A pentagon in the magnetic field B = 1.5

The vertices are (5, 0), (7, 2), (4, 4), (3, 4) and (0, 1). Bound the lowest eigenvalue λ₁ of the continuum (−i∇ − A)², with curl A = B and hard walls.

Bounds, including that on |A|, are rounded outwards (lower ones down, upper ones up). Percentages come from the printed bounds.

The flux is 1.5×16/2π = 3.82 quanta. Take A = B(−0.7y + 1.4, 0.3x − 1.2).

corner | A/B | squared
(5, 0) | (1.4, 0.3) | 2.05
(7, 2) | (0, 0.9) | 0.81
(4, 4) | (−1.4, 0) | 1.96
(3, 4) | (−1.4, −0.3) | 2.05
(0, 1) | (0.7, −1.2) | 1.93

So |A| ≤ 1.44B, and by the triangle inequality no √λₙ moves faster than 1.44 per unit of B. If the bound so carried for level n exceeds Ritz value n − 1, Lehmann–Goerisch restores tight lower bounds below n. Each step thus spends at least one level. At B = 0, where Lehmann–Goerisch starts the chain from Liu's bound on a higher level, 1.3355 ≤ λ₁ ≤ 1.3357. Each row carries one bound to the next field, checks it against the Ritz value below it, and encloses λ₁ there.

at the old B | new B | carried bound | Ritz | λ₁
λ₂₇ ≥ 25.63 | 0.01 | (√25.63 − 0.0144)² ≥ 25.48 | λ₂₆ ≤ 24.81 | 1.335 to 1.336
λ₂₅ ≥ 24.02 | 0.02 | (√24.02 − 0.0144)² ≥ 23.87 | λ₂₄ ≤ 23.40 | 1.335 to 1.336
λ₂₄ ≥ 23.10 | 0.07 | (√23.10 − 0.072)² ≥ 22.41 | λ₂₃ ≤ 21.85 | 1.336 to 1.337
λ₂₂ ≥ 21.55 | 0.12 | (√21.55 − 0.072)² ≥ 20.88 | λ₂₁ ≤ 20.39 | 1.338 to 1.339
λ₂₁ ≥ 20.20 | 0.13 | (√20.20 − 0.0144)² ≥ 20.07 | λ₂₀ ≤ 19.85 | 1.339 to 1.340
λ₁₉ ≥ 19.33 | 0.23 | (√19.33 − 0.144)² ≥ 18.08 | λ₁₈ ≤ 17.91 | 1.348 to 1.349
λ₁₈ ≥ 17.72 | 0.28 | (√17.72 − 0.072)² ≥ 17.11 | λ₁₇ ≤ 16.92 | 1.354 to 1.355
λ₁₇ ≥ 16.79 | 0.32 | (√16.79 − 0.0576)² ≥ 16.32 | λ₁₆ ≤ 16.18 | 1.359 to 1.360
λ₁₆ ≥ 16.05 | 0.38 | (√16.05 − 0.0864)² ≥ 15.36 | λ₁₅ ≤ 15.24 | 1.369 to 1.370
λ₁₅ ≥ 15.09 | 0.43 | (√15.09 − 0.072)² ≥ 14.53 | λ₁₄ ≤ 14.41 | 1.378 to 1.380
λ₁₄ ≥ 14.32 | 0.51 | (√14.32 − 0.1152)² ≥ 13.46 | λ₁₃ ≤ 13.32 | 1.396 to 1.397
λ₁₃ ≥ 13.25 | 0.54 | (√13.25 − 0.0432)² ≥ 12.93 | λ₁₂ ≤ 12.77 | 1.403 to 1.404
λ₁₂ ≥ 12.71 | 0.64 | (√12.71 − 0.144)² ≥ 11.70 | λ₁₁ ≤ 11.59 | 1.431 to 1.432
λ₁₁ ≥ 11.52 | 0.73 | (√11.52 − 0.1296)² ≥ 10.65 | λ₁₀ ≤ 10.57 | 1.459 to 1.460
λ₁₀ ≥ 10.52 | 0.81 | (√10.52 − 0.1152)² ≥ 9.785 | λ₉ ≤ 9.726 | 1.487 to 1.488
λ₉ ≥ 9.682 | 0.9 | (√9.682 − 0.1296)² ≥ 8.892 | λ₈ ≤ 8.828 | 1.522 to 1.523
λ₈ ≥ 8.793 | 1 | (√8.793 − 0.144)² ≥ 7.959 | λ₇ ≤ 7.869 | 1.565 to 1.566
λ₇ ≥ 7.847 | 1.12 | (√7.847 − 0.1728)² ≥ 6.908 | λ₆ ≤ 6.868 | 1.621 to 1.622
λ₆ ≥ 6.837 | 1.27 | (√6.837 − 0.216)² ≥ 5.754 | λ₅ ≤ 5.685 | 1.700 to 1.701
λ₅ ≥ 5.678 | 1.35 | (√5.678 − 0.1152)² ≥ 5.142 | λ₄ ≤ 5.084 | 1.745 to 1.746
λ₄ ≥ 5.071 | 1.5 | (√5.071 − 0.216)² ≥ 4.144 | λ₃ ≤ 3.680 | 1.83615 to 1.83620

After 21 steps with 551 quintic functions (5.7 s), 1.83615 ≤ λ₁ ≤ 1.83620, a width of 0.010% of the magnetic shift, which is about 1.83620 − 1.3355 = 0.5007. Also 2.572 ≤ λ₂ ≤ 2.573 and 3.678 ≤ λ₃ ≤ 3.680. The Landau bound λ₁ ≥ B reaches 82% of λ₁, and the diamagnetic bound, which is the field-free 1.3355, reaches 73%. Uncertified, the field-free state has the position covariance C ≈ [0.675, −0.031; −0.031, 0.383], so its shift B² det C/tr C ≈ 0.548 in the best linear gauge is 1.09 times the true one.